A one-dimensional cluster A₃BC with contact forces

The real line holds three bosons A of mass 1, one particle B of mass 2 and one particle C of mass 1. H = Σpᵢ²/2mᵢ + Σgᵢⱼδ(xᵢ − xⱼ) over ten pairs (ħ = 1), where g(AA) = −1, g(AB) = −3, g(AC) = −4 and g(BC) = 1. Is A₃BC stable, and where is the bottom E of its spectrum?

Decimal bounds, including those on the margin of stability, are rounded outwards (lower ones down, upper ones up). Percentages come from the printed bounds.

A pair of reduced mass μ has the cusp exp(−κ|x|), with κ = −μg: κ(AA) = 1 × 1/2 = 1/2, κ(AB) = 3 × 2/3 = 2, κ(AC) = 4 × 1/2 = 2 and κ(BC) = −1 × 2/3 = −2/3. So A₂ is bound at −½ × 1/2 × 1 = −1/4, AB is bound at −½ × 2 × 3 = −3 and AC is bound at −½ × 2 × 4 = −4.

Hall–Post: the internal kinetic energy is the sum of the pairs' relative ones with weights (mᵢ + mⱼ)/6, and each weight divides that pair's energy. Dropping the BC repulsion leaves E ≥ −3 × (1/4)/(1/3) − 3 × 3/(1/2) − 3 × 4/(1/3) = −225/4 = −56.2500.

Barta: E is at least the least Hψ/ψ of any positive ψ. The product ψ of the ten cusps cancels every δ, and decays in each gap at the rate a = Σκ of the pairs spanning it. With vᵢ = −∂ᵢ ln ψ/mᵢ, the ten orderings up to reflection have
ordering | a | v | Hψ/ψ = −Σ½mv² | probability, rounded to sum to 1
AAABC | 5, 9, 12, 16/3 | −5, −4, −3, 10/3, 16/3 | −151/3 | 0.0485
AAACB | 5, 9, 12, 16/3 | −5, −4, −3, 20/3, 8/3 | −163/3 | 0.0485
AABAC | 5, 9, 19/3, 16/3 | −5, −4, 4/3, 1, 16/3 | −37 | 0.0919
AABCA | 5, 9, 19/3, 5 | −5, −4, 4/3, 4/3, 5 | −107/3 | 0.0981
AACAB | 5, 9, 19/3, 16/3 | −5, −4, 8/3, 1, 8/3 | −95/3 | 0.0919
AACBA | 5, 9, 19/3, 5 | −5, −4, 8/3, 2/3, 5 | −37 | 0.0981
ABAAC | 5, 19/3, 19/3, 16/3 | −5, −2/3, 0, 1, 16/3 | −83/3 | 0.1306
ABACA | 5, 19/3, 19/3, 5 | −5, −2/3, 0, 4/3, 5 | −79/3 | 0.1393
ACAAB | 5, 19/3, 19/3, 16/3 | −5, −4/3, 0, 1, 8/3 | −21 | 0.1306
BAAAC | 16/3, 19/3, 19/3, 16/3 | −8/3, −1, 0, 1, 16/3 | −67/3 | 0.1225
The least value, in AAACB, proves E ≥ −163/3 ≥ −54.3334. The probabilities go as 1/Πa, and averaging with their unrounded values gives E ≤ −558547/17859 ≤ −31.2753.

The v need not be a gradient. Squaring ∂ᵢ + mᵢvᵢ proves E ≥ −max Σ½mv² whenever the separation speeds of two neighbours, before and after their exchange, add up to at least −2g: 2 for AA, 6 for AB, 8 for AC and −2 for BC. The optimum rounds to this, with v reversed and negated in mirror images.
ordering | v | Σ½mv²
AAABC | −4.22, −3.22, −2.22, 2.83, 3.97 | 32.44195
AAACB | −4.06, −3.06, −2.06, 5.16, 2.02 | 32.4386
AABAC | −4.56, −3.56, 0.63, 1.58, 5.31 | 32.47675
AABCA | −4.65, −3.65, 1.13, 0.88, 5.15 | 32.39785
AACAB | −4.98, −3.98, 0.88, 1.66, 3.22 | 32.4538
AACBA | −4.63, −3.63, 2.27, 0.52, 4.96 | 32.45455
ABAAC | −4.88, −1.42, 0.39, 1.39, 5.91 | 32.42975
ABACA | −5.16, −1.24, −0.02, 2.08, 5.56 | 32.4706
ACAAB | −5.65, −2.81, 0.33, 1.33, 3.41 | 32.4763
BAAAC | −3.39, −0.85, 0.15, 1.15, 6.31 | 32.4339
In ABACA, for instance, AB has 3.92 + 2.08 = 6 with BAACA, BA has 1.22 + 4.78 = 6 with AABCA, AC has 2.1 + 5.9 = 8 with ABCAA and CA has 3.48 + 4.52 = 8 with ABAAC. Hence E ≥ −32.47675.

For an upper bound, let the rate in a gap depend freely on the two groups that it separates: a = 5 for A–A₂BC, 6 for B–A₃C, 5.5 for C–A₃B, 8.7 for A₂–ABC, 7.1 for AB–A₂C, 6.9 for AC–A₂B and 11 for BC–A₃.
ordering | probability, rounded to sum to 1 | v | Σ½mv² | contacts Σga
AAABC | 0.0629 | −5, −3.7, −2.3, 2.75, 5.5 | 44.68 | −5 − 8.7 − 33 + 5.5 = −41.2
AAACB | 0.0576 | −5, −3.7, −2.3, 5, 3 | 43.49 | −5 − 8.7 − 44 + 6 = −51.7
AABAC | 0.1002 | −5, −3.7, 0.9, 1.4, 5.5 | 36.26 | −5 − 26.1 − 20.7 − 22 = −73.8
AABCA | 0.1102 | −5, −3.7, 0.9, 1.9, 5 | 34.46 | −5 − 26.1 + 6.9 − 20 = −44.2
AACAB | 0.0893 | −5, −3.7, 1.6, 1.1, 3 | 30.23 | −5 − 34.8 − 28.4 − 18 = −86.2
AACBA | 0.1071 | −5, −3.7, 1.6, 1.05, 5 | 34.23 | −5 − 34.8 + 7.1 − 15 = −47.7
ABAAC | 0.1228 | −5, −1.05, 0.2, 1.4, 5.5 | 29.73 | −15 − 21.3 − 6.9 − 22 = −65.2
ABACA | 0.1351 | −5, −1.05, 0.2, 1.9, 5 | 27.93 | −15 − 21.3 − 27.6 − 20 = −83.9
ACAAB | 0.1125 | −5, −1.9, −0.2, 1.1, 3 | 23.93 | −20 − 27.6 − 7.1 − 18 = −72.7
BAAAC | 0.1023 | −3, −1.1, 0.2, 1.4, 5.5 | 25.73 | −18 − 7.1 − 6.9 − 22 = −54
The unrounded entries give E ≤ −31.8259, and sums of 3, 8 and 24 such functions, with identical particles told apart and then symmetrized, give −31.9483, −32.0377 and −32.0785 (3.2 s).

Against E ≤ −32.0785, relative gaps are 75% for Hall–Post, 69% for Barta and 1.2% for the unrounded v, whose bound is −32.4477 (30 ms). Dropping the BC repulsion lowers that to −34.654. Uncertified, the optimum's multipliers (and the trial state) give probability 0.124 (0.133) to ABACA, 0.116 (0.121) to ABAAC and 0.114 (0.109) to AABCA, the trial state's three likeliest orderings, while ⟨δ⟩ is 2.22 (2.24) for AA, 2.91 (2.90) for AB, 2.83 (2.79) for AC and 2.00 (2.14) for BC.

The same bound on the fragments gives thresholds of at least −17.7723 for A + A₂BC, at least −17.6667 for B + A₃C, at least −13.4274 for C + A₃B, at least −12.8386 for AB + A₂C, at least −11.3960 for AC + A₂B, at least −7.1088 for A₂ + ABC and −1 for BC + A₃. So A₃BC is stable, by at least 14.3062, or about 45% of |E|.